Casimir bounds for Cr₁₆ as a ring of 16 with second-neighbour bonds

All 16 sites are Cr³⁺ (s = 3/2). H = Σ J Sᵢ·Sⱼ over 32 bonds (model values, cm⁻¹):
J = 12 on 1–2, 1–16, 2–3, 3–4, 4–5, 5–6, 6–7, 7–8, 8–9, 9–10, 10–11, 11–12, 12–13, 13–14, 14–15, 15–16
J = 6 on 1–3, 1–15, 2–4, 2–16, 3–5, 4–6, 5–7, 6–8, 7–9, 8–10, 9–11, 10–12, 11–13, 12–14, 13–15, 14–16
Bound E₀, the lowest of its 4.3×10⁹ energies, by splitting H into solvable pieces.

Bounds are rounded outwards (lower ones down, upper ones up). Gaps, the slack and its shares come from the printed numbers.

If H is a sum of pieces, E₀ is at least the sum of their lowest eigenvalues. S(A) sums the spins on the sites A, so S(A)² = Σ s(s+1) + 2Σ Sᵢ·Sⱼ. Two such spins of sizes a and b, coupled to c (written a ⊗ b → c), have S(A)·S(B) = [c(c+1) − a(a+1) − b(b+1)]/2. Images are under the 32 symmetries generated by (2 16)(3 15)(4 14)(5 13)(6 12)(7 11)(8 10) and (1 2 3 4 5 6 7 8 9 10 11 12 13 14 15 16).

Minimizing each bond, E₀ ≥ −16×12×(3/2)×(3/2 + 1) − 16×6×(3/2)×(3/2 + 1) = −1080. That would need S₁·S(2,3,15,16) = −4×3.75 = −15, below its minimum −10.5.

A star is a site with some of its neighbours. A linear program shares the couplings among stars:
  3 S₁·S(2,3,16) ≥ −3×(3/2)×(9/2 + 1) = −24.75 [32 images]
Pairs in several pieces get their full J: 4×3 = 12 on 1–2; 2×3 = 6 on 1–3 (and pairs equivalent by symmetry). So E₀ ≥ −32×24.75 = −792. No weights do better: ⟨Sᵢ·Sⱼ⟩ = −3 on 1–2; −2.25 on 1–3 (and images) obeys all such inequalities at this energy. But it makes S(1,2,3)² = 11.25 + 2×(−2×3 − 2.25) = −5.25, below its minimum 0.75.

Adding triangles:
  3 S(1,2,3)² ≥ 3×(1/2)×(3/2) = 2.25 [16 images]
Pairs in several pieces get their full J: 2×6 = 12 on 1–2 (and pairs equivalent by symmetry). Subtract the squares' s(s+1) terms, 144×3.75 = 540. So E₀ ≥ 16×2.25 − 540 = −504. Bicliques such as S(1,2)·S(3,16) gain nothing.

S(A)², S(B)² and S(A)·S(B) commute, so mixed pieces are solvable too, bonded or not:
  3 S(1,2)·S(3,16) + 3 S(1,2)² is least at 2 ⊗ 3 → 1: 3×(−8) + 3×6 = −6 [16 images]
Pairs in several pieces get their full J: 6 + 2×3 = 12 on 1–2; 2×3 = 6 on 1–3 (and pairs equivalent by symmetry). Subtract the squares' s(s+1) terms, 96×3.75 = 360. So E₀ ≥ −16×6 − 360 = −456.

Any state's mean energy bounds E₀ from above. A collinear state with 2, 3, 6, 9, 12, 15 down frustrates 1–16, 2–3, 4–5, 5–7, 7–8, 8–10, 10–11, 11–13, 13–14, 14–16 and gives −10×27 − 12×13.5 + 4×13.5 + 6×27 = −216. In a coupled state Sᵢ acts as gᵢS(A) (projection theorem), with g = 1 at first. Joining A to B adds the energy K times the product S(A)·S(B), where K = Σ J gᵢgⱼ over the bonds between them:
  Align S(4,7) to 3: g = 1/2.
  Align S(5,8) to 3: g = 1/2.
  Align S(13,15) to 3: g = 1/2, inner bonds 6×2.25 = 13.5.
  S₁₁ with S₁₂, 3/2 ⊗ 3/2 → 1: product (2 − 3.75 − 3.75)/2 = −2.75, K = 12, energy −33; g scales by 1/2 and 1/2.
  S₁ with S₁₆, 3/2 ⊗ 3/2 → 1: product (2 − 3.75 − 3.75)/2 = −2.75, K = 12, energy −33; g scales by 1/2 and 1/2.
  S(1,16) with S₃, 1 ⊗ 3/2 → 5/2: product (8.75 − 2 − 3.75)/2 = 1.5, K = 6×(1/2) = 3, energy 4.5; g scales by (2 + 1.5)/8.75 = 2/5 and 3/5.
  S(1,3,16) with S₂, 5/2 ⊗ 3/2 → 1: product (2 − 8.75 − 3.75)/2 = −5.25, K = 12×(1/5) + 12×(3/5) + 6×(1/5) = 10.8, energy −56.7; g scales by (8.75 − 5.25)/2 = 7/4 and −3/4.
  S(13,15) with S₁₄, 3 ⊗ 3/2 → 3/2: product (3.75 − 12 − 3.75)/2 = −6, K = 2×12×(1/2) = 12, energy −72; g scales by (12 − 6)/3.75 = 8/5 and −3/5.
  S(1,2,3,16) with S(11,12), 1 ⊗ 1 → 2: product (6 − 2 − 2)/2 = 1, K = 0, energy 0; g scales by 1/2 and 1/2.
  S(1,2,3,11,12,16) with S(13,14,15), 2 ⊗ 3/2 → 1/2: product (0.75 − 6 − 3.75)/2 = −4.5, K = 6×(7/40)×(4/5) + 6×(1/4)×(4/5) + 12×(1/4)×(4/5) + 6×(−3/5)×(1/4) + 6×(−3/5)×(7/40) + 12×(7/40)×(4/5) = 4.59, energy −20.655; g scales by (6 − 4.5)/0.75 = 2 and −1.
  S(4,7) with S(5,8), 3 ⊗ 3 → 2: product (6 − 12 − 12)/2 = −9, K = 2×12×(1/2)×(1/2) + 6×(1/2)×(1/2) = 7.5, energy −67.5; g scales by 1/2 and 1/2.
  S(1,2,3,11…16) with S₉, 1/2 ⊗ 3/2 → 2: product (6 − 0.75 − 3.75)/2 = 0.75, K = 6×(1/2) = 3, energy 2.25; g scales by (0.75 + 0.75)/6 = 1/4 and 3/4.
  S(4,5,7,8) with S₆, 2 ⊗ 3/2 → 1/2: product (0.75 − 6 − 3.75)/2 = −4.5, K = 2×6×(1/4) + 2×12×(1/4) = 9, energy −40.5; g scales by (6 − 4.5)/0.75 = 2 and −1.
  S(1,2,3,9,11…16) with S₁₀, 2 ⊗ 3/2 → 1/2: product (0.75 − 6 − 3.75)/2 = −4.5, K = 12×(3/4) + 12×(1/8) + 6×(1/8) = 11.25, energy −50.625; g scales by (6 − 4.5)/0.75 = 2 and −1.
  S(1,2,3,9…16) with S(4…8), 1/2 ⊗ 1/2 → 0: product (0 − 0.75 − 0.75)/2 = −0.75, K = 6×(−3/8)×(1/2) + 12×(1/2)×(21/40) + 6×(1/2)×(21/40) + 6×(1/2)×(3/2) + 12×(1/2)×(3/2) + 6×(−1)×(1/2) = 14.1, energy −10.575.
So E₀ ≤ 13.5 − 2×33 + 4.5 − 56.7 − 72 − 20.655 − 67.5 + 2.25 − 40.5 − 50.625 − 10.575 = −364.305, with S = 0.

method | certified E₀ | relative gap to −421.30
32 bonds | ≥ −1080.00 | 156%
+ 176 stars | ≥ −792.00 | 88%
+ 16 triangles | ≥ −504.00 | 20%
+ 16 bicliques | ≥ −504.00 | 20%
16 pieces as above | ≥ −456.00 | 8.2%
SDP, ⟨O†O⟩ ≥ 0 for O linear in the spins (8 moments, <0.1 s) | ≥ −530.10 | 26%
SDP, O quadratic (284 moments, 0.6 s) | ≥ −436.24 | 3.5%
collinear | ≤ −216.00 | 49%
coupled | ≤ −364.30 | 14%
matrix-product state (80 multiplets kept, S = 0, 5 s) | ≤ −421.30 | 0

Uncertified ⟨Sᵢ·Sⱼ⟩, averaged over images, in the matrix-product state (coupled state in brackets): −2.10 (−1.79) on 1–2, −0.19 (−0.21) on 1–3. The last split's slack, −421.3 + 456 = 34.7, divides among its pieces by how far their means in that state (from unrounded correlations) exceed their minima:
piece | mean | minimum | share with images
3 S(1,2)·S(3,16) + 3 S(1,2)² | −3.83 | −6 | 100%